Bazley's bounds for two electrons on a sphere around a magnetic monopole, with truncated Coulomb repulsion

Two electrons on a sphere that is pierced evenly by three flux quanta have H = ½(π₁² + π₂²) + V, with V = 10/(0.5 + r) along the chord r, for unit radius. The π are kinetic momenta, every Landau level is kept, and there is no Zeeman term. E is the lowest level with total angular momentum 0, whose states are spatially antisymmetric.

Bounds are rounded outwards (lower ones down, upper ones up). Gaps come from the printed numbers.

Write the state as f(r) times the free state in the lowest Landau level. On f, H = 3/2 + K + V, and means ⟨…⟩ have the weight r⁷ on [0, 2]. Here Krᵏ = ¼k(k + 8) rᵏ − k(k + 6) rᵏ⁻², so Kr² = −16 + 5r² and Kr⁴ = −40r² + 12r⁴. ⟨Krᵏ⟩ = 0 and ⟨r⟩ = 16/9 give ⟨r²⟩ = 16/5, ⟨r³⟩ = 64/11, ⟨r⁴⟩ = 32/3, ⟨r⁵⟩ = 256/13, ⟨r⁶⟩ = 256/7, ⟨r⁷⟩ = 1024/15, ⟨r⁸⟩ = 128 and ⟨r⁹⟩ = 4096/17.

K has eigenfunctions f₀ = 1, f₁ = 1 − (5/16)r² and f₂ = 1 − (3/4)r² + (21/160)r⁴, at 0, 5 and 12, and ⟨f₁²⟩ = ⟨1 − (5/8)r² + (25/256)r⁴⟩ = 1 − 2 + 25/24 = 1/24 and ⟨f₂²⟩ = ⟨1 − (3/2)r² + (33/40)r⁴ − (63/320)r⁶ + (441/25600)r⁸⟩ = 1 − 24/5 + 44/5 − 36/5 + 441/200 = 1/200. If P projects on the first n, Schwarz's inequality gives Bazley's V ≥ P(PV⁻¹P)⁻¹P. K plus this smaller operator is an n × n matrix with all other levels untouched, so its levels are lower bounds. V⁻¹ = (0.5 + r)/10 needs
⟨f₀|0.5 + r|f₀⟩ = ⟨1/2 + r⟩ = 1/2 + 16/9 = 41/18
⟨f₀|0.5 + r|f₁⟩ = ⟨1/2 + r − (5/32)r² − (5/16)r³⟩ = 1/2 + 16/9 − 1/2 − 20/11 = −4/99
⟨f₁|0.5 + r|f₁⟩ = ⟨1/2 + r − (5/16)r² − (5/8)r³ + (25/512)r⁴ + (25/256)r⁵⟩ = 1757/20592
⟨f₀|0.5 + r|f₂⟩ = ⟨1/2 + r − (3/8)r² − (3/4)r³ + (21/320)r⁴ + (21/160)r⁵⟩ = −8/6435
⟨f₁|0.5 + r|f₂⟩ = ⟨1/2 + r − (17/32)r² − (17/16)r³ + (117/640)r⁴ + (117/320)r⁵ − (21/1024)r⁶ − (21/512)r⁷⟩ = −2/495
⟨f₂|0.5 + r|f₂⟩ = ⟨1/2 + r − (3/4)r² − (3/2)r³ + (33/80)r⁴ + (33/40)r⁵ − (63/640)r⁶ − (63/320)r⁷ + (441/51200)r⁸ + (441/25600)r⁹⟩ = 85303/8751600.
Normalized, V⁻¹ ≈ [[0.2278, −0.01979, −0.001758], [−0.01979, 0.2048, −0.02799], [−0.001758, −0.02799, 0.1949]], which is inverted before rounding.
n = 1 gives the level 10/(41/18) ≈ 4.390 < 5, so E − 3/2 ≥ 4.390.
For n = 2, inverting and adding K gives [[4.4274, 0.4280], [0.4280, 9.9247]], with lowest eigenvalue 7.17605 − √(2.74865² + 0.4280²) ≈ 4.394 < 12, so E − 3/2 ≥ 4.394.
For n = 3, inverting and adding K gives [[4.4295, 0.4423, 0.1035], [0.4423, 10.0253, 0.7256], [0.1035, 0.7256, 17.2348]], with lowest eigenvalue 4.395 < 21, so E − 3/2 ≥ 4.394.

Rayleigh–Ritz in the same functions gives upper bounds. Here are the bounds on E − 3/2, with gaps relative to V's shift of this level, about 4.39.
n | lower | upper | gap
1 | 4.390 | 4.430 | 0.91%
2 | 4.39431 | 4.39482 | 0.012%
4 | 4.3945968 | 4.3946062 | 0.00021%
8 | 4.394604329 | 4.394604409 | 1.8×10⁻⁶%
16 | 4.39460440180 | 4.39460440209 | 6.6×10⁻⁹%
Altogether 5.89460440180 ≤ E ≤ 5.89460440209.